Four bosons in a triple well, in one dimension

Four bosons (ħ = m = 1) move in the continuum on the whole line, in the potential v(x) = −5.5/cosh²(x + 2.75) − 6/cosh²(x + 0.25) − 5/cosh²(x − 2.75). They have the Gaussian repulsion w(r) = 4 exp(−r²). E is the lowest level, and E′ the second level.

Bounds, including those on v, orbital energies and Onsager's cost, are rounded outwards (lower ones down, upper ones up). Gaps come from the printed numbers.

Cutting the line at ±9 with Neumann conditions can only lower E, and v ≥ −0.001 outside. With one, two, three or four particles out there, their repulsion dropped and the rest bounded as below, the energy is at least −12.738 − 0.001 = −12.739, −9.016 − 2 × 0.001 = −9.018, −4.816 − 3 × 0.001 = −4.819 or −4 × 0.001 = −0.004. So a lower bound for |x| < 9 holds on the whole line, up to −12.739.

Inside the cuts, orbitals 1 to 7 have energies of at least −4.816, −4.321, −3.749, −2.717, −1.933, −1.508, −0.708. Dropping w gives E ≥ −4 × 4.816 = −19.264.

Onsager: w is positive definite, so the four particles with countercharges 0.9, 1.1 and 0.7 at −2.75, −0.25 and 2.75 have energy ≥ 0, self-terms included. In place of their repulsion, v gains 0.9w(|x + 2.75|) + 1.1w(|x + 0.25|) + 0.7w(|x − 2.75|), at a cost of ½(4 + 0.9² + 1.1² + 0.7²)w(0) + 0.99w(2.5) + 0.77w(3) + 0.63w(5.5) ≤ 13.029. The new levels inside the cuts give E ≥ −4 × 1.595 − 13.029 = −19.409, worse than dropping w.

A preliminary trial state gives E ≤ −14.75. Bazley's inequality w ≥ P[P(w + c)⁻¹P]⁻¹P − c holds for any projection P and shift c > 0. If P keeps the orbital products with energy under the cutoff −14.75 + 6c, all others stay at or above −14.75, and a finite matrix gives the bound. Projected singly, the pairs in the orbitals (1,1,1,1), even or odd under exchange, would trade means for harmonic means:
pair | number | ⟨w⟩ | 1/⟨1/(w + 0.2)⟩ − 0.2
(1,1) even | 6 | 2.705 | 1.325
First order is about −19.264 + 6 × 2.705 ≈ −3.034. The cutoff −13.55 keeps 67 states and gives −15.121. The best trial state's main configurations in the first eight orbitals have these uncertified weights.
orbitals | energy | in that matrix's lowest state | in the best trial state
(1,1,2,3) | −2 × 4.816 − 4.321 − 3.749 = −17.702 | 0.8204 | 0.7655
(1,1,1,3) | −3 × 4.816 − 3.749 = −18.197 | 0.0965 | 0.0943
(1,1,3,4) | −2 × 4.816 − 3.749 − 2.717 = −16.098 | 0.0309 | 0.0262
(1,2,3,7) | −4.816 − 4.321 − 3.749 − 0.708 = −13.594 | 0.0154 | 0.0201
(2,3,4,4) | −4.321 − 3.749 − 2 × 2.717 = −13.504 | left out | 0.0096
(2,2,2,3) | −3 × 4.321 − 3.749 = −16.712 | 0.0056 | 0.0087
(1,2,3,5) | −4.816 − 4.321 − 3.749 − 1.933 = −14.819 | 0.0039 | 0.0071
all others | – | 0.0273 | 0.0685

Rayleigh–Ritz with walls at ±9 gives upper bounds, and gaps are relative to w's effect, 4.44.
c | cutoff | Neumann states | lower | upper | gap | time
0.2 | −13.55 | 67 | −15.13 | −14.64 | 11% | 0.13 s
0.5 | −11.75 | 164 | −14.881 | −14.804 | 1.7% | 0.19 s
1 | −8.75 | 529 | −14.836 | −14.825 | 0.25% | 0.47 s
1.5 | −5.75 | 1403 | −14.8300 | −14.8268 | 0.072% | 2.6 s
With fewer states, Neumann cuts at ±3 give −15.661 inside but only −21.072 outside, and walls there give −11.606. Neumann cuts at ±5 give −14.838 inside and −12.979 outside, and walls there give −14.823. Altogether −14.8300 ≤ E ≤ −14.8268.

The same method encloses the other states.
state | bound without w (inside the cuts) | main orbitals and weight | lower | upper | minus E
second level | −18.769 | (1,2,2,3), 74% | −14.214 | −14.199 | [0.6128, 0.6310]
third level | −18.274 | (1,2,3,3), 67% | −13.913 | −13.901 | [0.9138, 0.9290]

Other repulsions give:
w | E | E′ − E
0.4 exp(−r²) | [−18.03139, −18.03053] | [0.42414, 0.42600]
exp(−r²) | [−16.9799, −16.9782] | [0.1032, 0.1159]
2 exp(−r²) | [−16.206, −16.191] | [0.578, 0.612]
6 exp(−r²) | [−13.743, −13.707] | [0.533, 0.605]